A lower bound worked in full for MgGeH₂ with Ge–H at 2.8 Å, (4e, 4o)

The model geometry is Cs, with these bond lengths in Å: Mg–Ge 2.59; each Ge–H 1.62. Angles: H1–Ge–H2 89°, H1–Ge–Mg 75°. From there Ge–H1 and Ge–H2 are set to 2.8 Å, the pieces moving rigidly. H is the Coulomb Hamiltonian of 4 electrons in the 4 natural orbitals of a ¹A′ CASSCF/cc-pVDZ solution, with 21 inner orbitals (16 a′, 5 a″) kept full.

Orbitals (Cs labels; main atomic weights):
1 (a″): σ(Ge–H); H 1s 58%, Ge 4p 38%
2 (a′): σ(Ge–H); H 1s 55%, Ge 4p 40%
3 (a′): σ*(Ge–H); Ge 4p 52%, H 1s 43%
4 (a″): σ*(Ge–H); Ge 4p 54%, H 1s 42%

With E_pq = Σ_σ a†_pσ a_qσ, and leaving out the constant energy of the nuclei and inner orbitals, H = Σ h_pq E_pq + ½ Σ (pq|rs)(E_pq E_rs − δ_qr E_ps). The integrals below, rounded to whole millihartrees (mEh), define this finite model, whose lower bounds say nothing about the continuum. Those not related to them by permutation symmetry are zero.
h₁₁ = −1010, h₂₂ = −996, h₃₃ = −875, h₄₄ = −865, h₁₄ = 45, h₂₃ = −44
(11|11) = 275, (22|22) = 268, (33|33) = 288, (44|44) = 283, (11|22) = 265, (11|33) = 267, (11|44) = 271, (22|33) = 272, (22|44) = 261, (33|44) = 272
(12|12) = 89, (13|13) = 61, (14|14) = 81, (23|23) = 80, (24|24) = 60, (34|34) = 72
(11|14) = −31, (11|23) = 37, (12|13) = 65, (12|24) = −64, (12|34) = −77, (13|24) = −60, (13|34) = −58, (14|22) = −32, (14|23) = −72, (14|33) = −23, (14|44) = −10, (22|23) = 25, (23|33) = 13, (23|44) = 20, (24|34) = 57

Enclose its lowest singlet energy E by a trial state and a certificate short enough to check.

Energy bounds are rounded outwards (lower ones down, upper ones up), and floors on eigenvalues and the certificate's constant are rounded down. Gaps come from the printed energies.

The determinant Φ with occupations |2200⟩ has E₀ = 2h₁₁ + 2h₂₂ + (11|11) + (22|22) + 4(11|22) − 2(12|12) = −2587. These orthogonal functions have its spin:
E₃₂²Φ/2, with coupling to Φ (23|23) = 80, lies −2h₂₂ + 2h₃₃ − (22|22) + (33|33) − 4(11|22) + 4(11|33) + 2(12|12) − 2(13|13) = 326 above it
E₄₁²Φ/2, with coupling to Φ (14|14) = 81, lies −2h₁₁ + 2h₄₄ − (11|11) + (44|44) − 4(11|22) + 4(22|44) + 2(12|12) − 2(24|24) = 340 above it
E₃₁E₄₂Φ, with squared norm 4 and coupling to Φ 4(13|24) − 2(14|23) = −96
E₃₁²E₄₂²Φ/4, with coupling to Φ 0
On Φ and these, H − E₀ has the lower triangle [0; 80, 326; 81, 0, 340; −96, 298, 298, 1636; 0, 81, 80, −96, 622]. The coefficients 1, −0.34, −0.33, 0.16, 0.1 give E ≤ −2587 − 93.518/1.3369 ≤ −2656.95. Full CI, which is numerically exact, gives E ≤ −2692.690, so the correlation energy E₀ − E is 105.690 mEh.

On 4 electrons, H is a sum over pairs of K = (h + h′)/3 + v, where h and h′ act on the pair's two electrons and v is their repulsion. A singlet has on average 3 singlet and 3 triplet pairs. Each costs at least K's lowest eigenvalue for its spin (the D condition). The normalized pair 11 has 2×(−1010)/3 + 275 = −398.3, and 12 has (−1010 − 996)/3 + 265 ± 89. Here are K's blocks, as rounded lower triangles, each with a floor on its eigenvalues that was proved by exact elimination.
Singlet 11, 14, 22, 23, 33, 44: [−398.3; −22.6, −273.0; 89.0, −90.5, −396.0; 91.9, −137.0, 14.6, −271.7; 61.0, −82.0, 80.0, −2.4, −295.3; 81.0, 7.1, 60.0, 80.6, 72.0, −293.7] ≥ −535.8
Singlet 12, 13, 24, 34: [−314.7; 87.3, −300.3; −81.0, −149.0, −299.3; −132.0, −66.0, 62.3, −236.0] ≥ −449.2
Triplet 12, 13, 24, 34: [−492.7; −42.7, −422.3; −47.0, −5.0, −419.3; 12.0, −50.0, −51.7, −380.0] ≥ −536.8
Triplet 14, 23: [−435.0; −17.0, −431.7] ≥ −450.5
So E ≥ −3×535.8 − 3×536.8 = −3217.8, a gap of 497% of the correlation energy.

Holes give the Q condition. The full shell has the Fock elements F₁₁ = −1010 + 275 + 2×265 − 89 + 2×267 − 61 + 2×271 − 81 = 640, F₂₂ = −996 + 268 + 2×265 − 89 + 2×272 − 80 + 2×261 − 60 = 639, F₃₃ = −875 + 288 + 2×267 − 61 + 2×272 − 80 + 2×272 − 72 = 822, F₄₄ = −865 + 283 + 2×271 − 81 + 2×261 − 60 + 2×272 − 72 = 813, F₁₄ = 16 and F₂₃ = −14, and the energy tr(h + F) = −832. Its 4 holes have −F for h and the same repulsion, and form 3 singlet and 3 triplet pairs.
Singlet 11, 14, 22, 23, 33, 44: [−151.7; −51.4, −132.3; 89.0, −90.5, −158.0; 91.9, −137.0, 42.0, −135.0; 61.0, −82.0, 80.0, 25.0, −260.0; 81.0, −21.7, 60.0, 80.6, 72.0, −259.0] ≥ −367.0
Singlet 12, 13, 24, 34: [−72.3; 106.7, −159.3; −101.3, −149.0, −163.0; −132.0, −86.3, 81.7, −201.0] ≥ −310.3
Triplet 12, 13, 24, 34: [−250.3; −23.3, −281.3; −26.7, −5.0, −283.0; 12.0, −29.7, −32.3, −345.0] ≥ −369.1
Triplet 14, 23: [−294.3; −17.0, −295.0] ≥ −311.7
So E ≥ −832 − 3×367.0 − 3×369.1 = −3040.3, a gap of 329%.

Subtracting squares first does better. Let γ_pq = ⟨E_pq⟩ and Γ_pq,rs = Σ_στ ⟨a†_pσ a†_qτ a_sτ a_rσ⟩ = Γ_qp,sr = Γ_rs,pq in a real state, so that ⟨H⟩ = Σ h_pq γ_pq + ½ Σ (pr|qs) Γ_pq,rs. ‖B‖² is ⟨B†B⟩ summed over any spin components, P†_pq = a†_p↑a†_q↓ + a†_q↑a†_p↓ (one term if p = q), and σ_pq = a†_p σ a_q with Pauli's matrices.
s₁ = ‖P†₁₂ + 0.79P†₁₃ − 0.74P†₂₄ − 0.51P†₃₄‖² = 4.8636 − 1.6241γ₁₁ − 1.5476γ₂₂ − 0.8842γ₃₃ − 0.8077γ₄₄ + 2.2858γ₁₄ − 2.3348γ₂₃ + Γ₁₂,₁₂ + Γ₁₂,₂₁ + 0.6241Γ₁₃,₁₃ + 0.6241Γ₁₃,₃₁ + 0.5476Γ₂₄,₂₄ + 0.5476Γ₂₄,₄₂ + 0.2601Γ₃₄,₃₄ + 0.2601Γ₃₄,₄₃ + 1.58Γ₁₂,₁₃ − 1.48Γ₁₂,₂₄ + 1.58Γ₁₂,₃₁ − 1.02Γ₁₂,₃₄ − 1.48Γ₁₂,₄₂ − 1.02Γ₁₂,₄₃ − 1.1692Γ₁₃,₂₄ − 0.8058Γ₁₃,₃₄ − 1.1692Γ₁₃,₄₂ − 0.8058Γ₁₃,₄₃ + 0.7548Γ₂₄,₃₄ + 0.7548Γ₂₄,₄₃
s₂ = ‖P†₁₁ + 0.98P†₂₂ + 0.39P†₃₃ + 0.39P†₄₄‖² = 2.2646 − γ₁₁ − 0.9604γ₂₂ − 0.1521γ₃₃ − 0.1521γ₄₄ + 0.5Γ₁₁,₁₁ + 0.4802Γ₂₂,₂₂ + 0.07605Γ₃₃,₃₃ + 0.07605Γ₄₄,₄₄ + 0.98Γ₁₁,₂₂ + 0.39Γ₁₁,₃₃ + 0.39Γ₁₁,₄₄ + 0.3822Γ₂₂,₃₃ + 0.3822Γ₂₂,₄₄ + 0.1521Γ₃₃,₄₄
s₃ = ‖P†₁₁ − 0.72P†₁₄ + 0.65P†₂₃ + 0.23P†₄₄‖² = 2.9347 − 1.5184γ₁₁ − 0.4225γ₂₂ − 0.4225γ₃₃ − 0.5713γ₄₄ + 1.7712γ₁₄ + 0.5Γ₁₁,₁₁ + 0.5184Γ₁₄,₁₄ + 0.5184Γ₁₄,₄₁ + 0.4225Γ₂₃,₂₃ + 0.4225Γ₂₃,₃₂ + 0.02645Γ₄₄,₄₄ − 1.44Γ₁₁,₁₄ + 1.3Γ₁₁,₂₃ + 0.23Γ₁₁,₄₄ − 0.936Γ₁₄,₂₃ − 0.936Γ₁₄,₃₂ − 0.3312Γ₁₄,₄₄ + 0.299Γ₂₃,₄₄
s₄ = ‖P†₂₂ − 0.72P†₁₄ + 0.62P†₂₃ + 0.23P†₃₃‖² = 2.8585 − 0.5184γ₁₁ − 1.3844γ₂₂ − 0.4373γ₃₃ − 0.5184γ₄₄ − 1.5252γ₂₃ + 0.5184Γ₁₄,₁₄ + 0.5184Γ₁₄,₄₁ + 0.5Γ₂₂,₂₂ + 0.3844Γ₂₃,₂₃ + 0.3844Γ₂₃,₃₂ + 0.02645Γ₃₃,₃₃ − 1.44Γ₁₄,₂₂ − 0.8928Γ₁₄,₂₃ − 0.8928Γ₁₄,₃₂ − 0.3312Γ₁₄,₃₃ + 1.24Γ₂₂,₂₃ + 0.23Γ₂₂,₃₃ + 0.2852Γ₂₃,₃₃
s₅ = ‖E₂₃ − 0.81E₁₄ − 0.45E₄₁ + 0.42E₃₂‖² = 0.2025γ₁₁ + 0.1764γ₂₂ + γ₃₃ + 0.6561γ₄₄ + 0.8586Γ₁₄,₄₁ + 1.1764Γ₂₃,₃₂ + 0.729Γ₁₁,₄₄ − 1.5804Γ₁₂,₄₃ − 1.998Γ₁₃,₄₂ + 0.84Γ₂₂,₃₃
s₆ = ‖E₁₂ − 0.9E₂₄ − 0.53E₃₄ − 0.4E₄₃‖² = γ₂₂ + 0.16γ₃₃ + 1.0909γ₄₄ + Γ₁₂,₂₁ + 0.81Γ₂₄,₄₂ + 0.4409Γ₃₄,₄₃ − 0.8Γ₁₃,₂₄ − 1.8Γ₁₄,₂₂ − 1.06Γ₁₄,₂₃ + 0.72Γ₂₃,₄₄ + 0.954Γ₂₄,₄₃ + 0.424Γ₃₃,₄₄
s₇ = ‖σ₂₂ + 0.78σ₁₁‖² = 1.8252γ₁₁ + 3γ₂₂ − 1.8252Γ₁₁,₁₁ − 1.56Γ₁₂,₁₂ − 3.12Γ₁₂,₂₁ − 3Γ₂₂,₂₂
s₈ = ‖P†₂₃ + 0.94P†₂₂ + 0.63P†₁₁ + 0.39P†₄₄‖² = 3.4326 − 0.3969γ₁₁ − 1.8836γ₂₂ − γ₃₃ − 0.1521γ₄₄ − 1.88γ₂₃ + 0.19845Γ₁₁,₁₁ + 0.4418Γ₂₂,₂₂ + Γ₂₃,₂₃ + Γ₂₃,₃₂ + 0.07605Γ₄₄,₄₄ + 0.5922Γ₁₁,₂₂ + 1.26Γ₁₁,₂₃ + 0.2457Γ₁₁,₄₄ + 1.88Γ₂₂,₂₃ + 0.3666Γ₂₂,₄₄ + 0.78Γ₂₃,₄₄
s₉ = ‖P†₁₃ − 0.91P†₁₂ − 0.35P†₂₄ + 0.26P†₃₄‖² = 4.0364 − 1.8281γ₁₁ − 0.9506γ₂₂ − 1.0676γ₃₃ − 0.1901γ₄₄ − 1.157γ₁₄ + 2.002γ₂₃ + 0.8281Γ₁₂,₁₂ + 0.8281Γ₁₂,₂₁ + Γ₁₃,₁₃ + Γ₁₃,₃₁ + 0.1225Γ₂₄,₂₄ + 0.1225Γ₂₄,₄₂ + 0.0676Γ₃₄,₃₄ + 0.0676Γ₃₄,₄₃ − 1.82Γ₁₂,₁₃ + 0.637Γ₁₂,₂₄ − 1.82Γ₁₂,₃₁ − 0.4732Γ₁₂,₃₄ + 0.637Γ₁₂,₄₂ − 0.4732Γ₁₂,₄₃ − 0.7Γ₁₃,₂₄ + 0.52Γ₁₃,₃₄ − 0.7Γ₁₃,₄₂ + 0.52Γ₁₃,₄₃ − 0.182Γ₂₄,₃₄ − 0.182Γ₂₄,₄₃
s₁₀ = ‖E₄₃ − 0.97E₃₄ − 0.19E₁₂ − 0.08E₂₄‖² = 0.0361γ₂₂ + γ₃₃ + 0.9473γ₄₄ + 0.0361Γ₁₂,₂₁ + 0.0064Γ₂₄,₄₂ + 1.9409Γ₃₄,₄₃ − 0.38Γ₁₃,₂₄ + 0.0304Γ₁₄,₂₂ + 0.3686Γ₁₄,₂₃ − 0.16Γ₂₃,₄₄ + 0.1552Γ₂₄,₄₃ − 1.94Γ₃₃,₄₄

In ⟨H⟩ − 83.4s₁ − 64.9s₂ − 58s₃ − 32s₄ − 15s₅ − 22s₆ − 7.2s₇ − 17s₈ − 9.9s₉ − 2s₁₀, these coefficients change:
constant: −4.8636×83.4 − 2.2646×64.9 − 2.9347×58 − 2.8585×32 − 3.4326×17 − 4.0364×9.9 ≥ −912.6
γ₁₁: −1010 + 1.6241×83.4 + 64.9 + 1.5184×58 + 0.5184×32 − 0.2025×15 − 1.8252×7.2 + 0.3969×17 + 1.8281×9.9 ≈ −696.33
γ₂₂: −996 + 1.5476×83.4 + 0.9604×64.9 + 0.4225×58 + 1.3844×32 − 0.1764×15 − 22 − 3×7.2 + 1.8836×17 + 0.9506×9.9 − 0.0361×2 ≈ −740.68
γ₃₃: −875 + 0.8842×83.4 + 0.1521×64.9 + 0.4225×58 + 0.4373×32 − 15 − 0.16×22 + 17 + 1.0676×9.9 − 2 ≈ −745.84
γ₄₄: −865 + 0.8077×83.4 + 0.1521×64.9 + 0.5713×58 + 0.5184×32 − 0.6561×15 − 1.0909×22 + 0.1521×17 + 0.1901×9.9 − 0.9473×2 ≈ −769.31
γ₁₄: 90 − 2.2858×83.4 − 1.7712×58 + 1.157×9.9 ≈ −191.91
γ₂₃: −88 + 2.3348×83.4 + 1.5252×32 + 1.88×17 − 2.002×9.9 ≈ 167.67
Γ₁₁,₁₁: 137.5 − 0.5×64.9 − 0.5×58 + 1.8252×7.2 − 0.19845×17 ≈ 85.82
Γ₁₂,₁₂: 265 − 83.4 + 1.56×7.2 − 0.8281×9.9 ≈ 184.63
Γ₁₂,₂₁: 89 − 83.4 − 22 + 3.12×7.2 − 0.8281×9.9 − 0.0361×2 ≈ −2.21
Γ₁₃,₁₃: 267 − 0.6241×83.4 − 9.9 ≈ 205.05
Γ₁₃,₃₁: 61 − 0.6241×83.4 − 9.9 ≈ −0.95
Γ₁₄,₁₄: 271 − 0.5184×58 − 0.5184×32 ≈ 224.34
Γ₁₄,₄₁: 81 − 0.5184×58 − 0.5184×32 − 0.8586×15 ≈ 21.47
Γ₂₂,₂₂: 134 − 0.4802×64.9 − 0.5×32 + 3×7.2 − 0.4418×17 ≈ 100.92
Γ₂₃,₂₃: 272 − 0.4225×58 − 0.3844×32 − 17 ≈ 218.19
Γ₂₃,₃₂: 80 − 0.4225×58 − 0.3844×32 − 1.1764×15 − 17 ≈ 8.55
Γ₂₄,₂₄: 261 − 0.5476×83.4 − 0.1225×9.9 ≈ 214.12
Γ₂₄,₄₂: 60 − 0.5476×83.4 − 0.81×22 − 0.1225×9.9 − 0.0064×2 ≈ −4.72
Γ₃₃,₃₃: 144 − 0.07605×64.9 − 0.02645×32 ≈ 138.22
Γ₃₄,₃₄: 272 − 0.2601×83.4 − 0.0676×9.9 ≈ 249.64
Γ₃₄,₄₃: 72 − 0.2601×83.4 − 0.4409×22 − 0.0676×9.9 − 1.9409×2 ≈ 36.06
Γ₄₄,₄₄: 141.5 − 0.07605×64.9 − 0.02645×58 − 0.07605×17 ≈ 133.74
Γ₁₁,₁₄: −62 + 1.44×58 = 21.52
Γ₁₁,₂₂: 89 − 0.98×64.9 − 0.5922×17 ≈ 15.33
Γ₁₁,₂₃: 130 − 1.3×58 − 1.26×17 = 33.18
Γ₁₁,₃₃: 61 − 0.39×64.9 ≈ 35.69
Γ₁₁,₄₄: 81 − 0.39×64.9 − 0.23×58 − 0.729×15 − 0.2457×17 ≈ 27.24
Γ₁₂,₁₃: 74 − 1.58×83.4 + 1.82×9.9 ≈ −39.75
Γ₁₂,₂₄: −128 + 1.48×83.4 − 0.637×9.9 ≈ −10.87
Γ₁₂,₃₁: 130 − 1.58×83.4 + 1.82×9.9 ≈ 16.25
Γ₁₂,₃₄: −120 + 1.02×83.4 + 0.4732×9.9 ≈ −30.25
Γ₁₂,₄₂: −64 + 1.48×83.4 − 0.637×9.9 ≈ 53.13
Γ₁₂,₄₃: −144 + 1.02×83.4 + 1.5804×15 + 0.4732×9.9 ≈ −30.54
Γ₁₃,₂₄: −154 + 1.1692×83.4 + 0.8×22 + 0.7×9.9 + 0.38×2 ≈ −31.2
Γ₁₃,₃₄: −116 + 0.8058×83.4 − 0.52×9.9 ≈ −53.94
Γ₁₃,₄₂: −144 + 1.1692×83.4 + 1.998×15 + 0.7×9.9 ≈ −9.59
Γ₁₃,₄₃: −46 + 0.8058×83.4 − 0.52×9.9 ≈ 16.06
Γ₁₄,₂₂: −128 + 1.44×32 + 1.8×22 − 0.0304×2 ≈ −42.38
Γ₁₄,₂₃: −154 + 0.936×58 + 0.8928×32 + 1.06×22 − 0.3686×2 ≈ −48.56
Γ₁₄,₃₂: −120 + 0.936×58 + 0.8928×32 ≈ −37.14
Γ₁₄,₃₃: −116 + 0.3312×32 ≈ −105.4
Γ₁₄,₄₄: −20 + 0.3312×58 ≈ −0.79
Γ₂₂,₂₃: 50 − 1.24×32 − 1.88×17 = −21.64
Γ₂₂,₃₃: 80 − 0.3822×64.9 − 0.23×32 − 0.84×15 ≈ 35.24
Γ₂₂,₄₄: 60 − 0.3822×64.9 − 0.3666×17 ≈ 28.96
Γ₂₃,₃₃: 26 − 0.2852×32 ≈ 16.87
Γ₂₃,₄₄: 114 − 0.299×58 − 0.72×22 − 0.78×17 + 0.16×2 ≈ 67.88
Γ₂₄,₃₄: 40 − 0.7548×83.4 + 0.182×9.9 ≈ −21.15
Γ₂₄,₄₃: 114 − 0.7548×83.4 − 0.954×22 + 0.182×9.9 − 0.1552×2 ≈ 31.55
Γ₃₃,₄₄: 72 − 0.1521×64.9 − 0.424×22 + 1.94×2 ≈ 56.68
Sharing each, unrounded, among its equal moments gives new integrals, and a new K.
Singlet 11, 14, 22, 23, 33, 44: [−292.58; −30.02, −242.74; 15.33, −29.97, −291.94; 23.46, −42.85, 24.22, −268.76; 35.69, −74.53, 35.24, 51.45, −220.79; 27.24, −45.79, 28.96, 48.00, 56.68, −245.40] ≥ −307.92
Singlet 12, 13, 24, 34: [−296.58; 16.19, −276.62; −10.86, −20.39, −293.93; −30.39, −50.93, 33.15, −219.35] ≥ −307.95
Triplet 12, 13, 24, 34: [−292.16; −0.06, −274.72; −0.01, −10.81, −284.50; 0.15, −3.01, 1.59, −291.47] ≥ −292.25
Triplet 14, 23: [−285.67; −5.71, −285.86] ≥ −291.48
So E ≥ −912.6 − 3×307.95 − 3×292.25 = −2713.20, a gap of 19%, and with the short trial state −2713.20 ≤ E ≤ −2656.95.

What each square buys, with the weights optimized afresh each time:
square | E ≥ with those up to it | E ≥ with all but it
s₁ | −2870.1 | −2921
s₂ | −2796.6 | −2792.2
s₃ | −2784.6 | −2779.3
s₄ | −2766.1 | −2736.0
s₅ | −2755.2 | −2745.9
s₆ | −2750.0 | −2745.6
s₇ | −2741.2 | −2743.7
s₈ | −2723.6 | −2729.8
s₉ | −2714.4 | −2723.3
s₁₀ | −2712.5 | −2714.4

A semidefinite program over all squares of aa, a†a† and a†a (DQG) certifies −2694.124 (a gap of 1.4%, in 0.02 s). Adding T1 and T2′, the sums of two squares of cubic operators whose three-electron terms cancel, gives −2692.744 (a gap of 0.051%, in 0.07 s).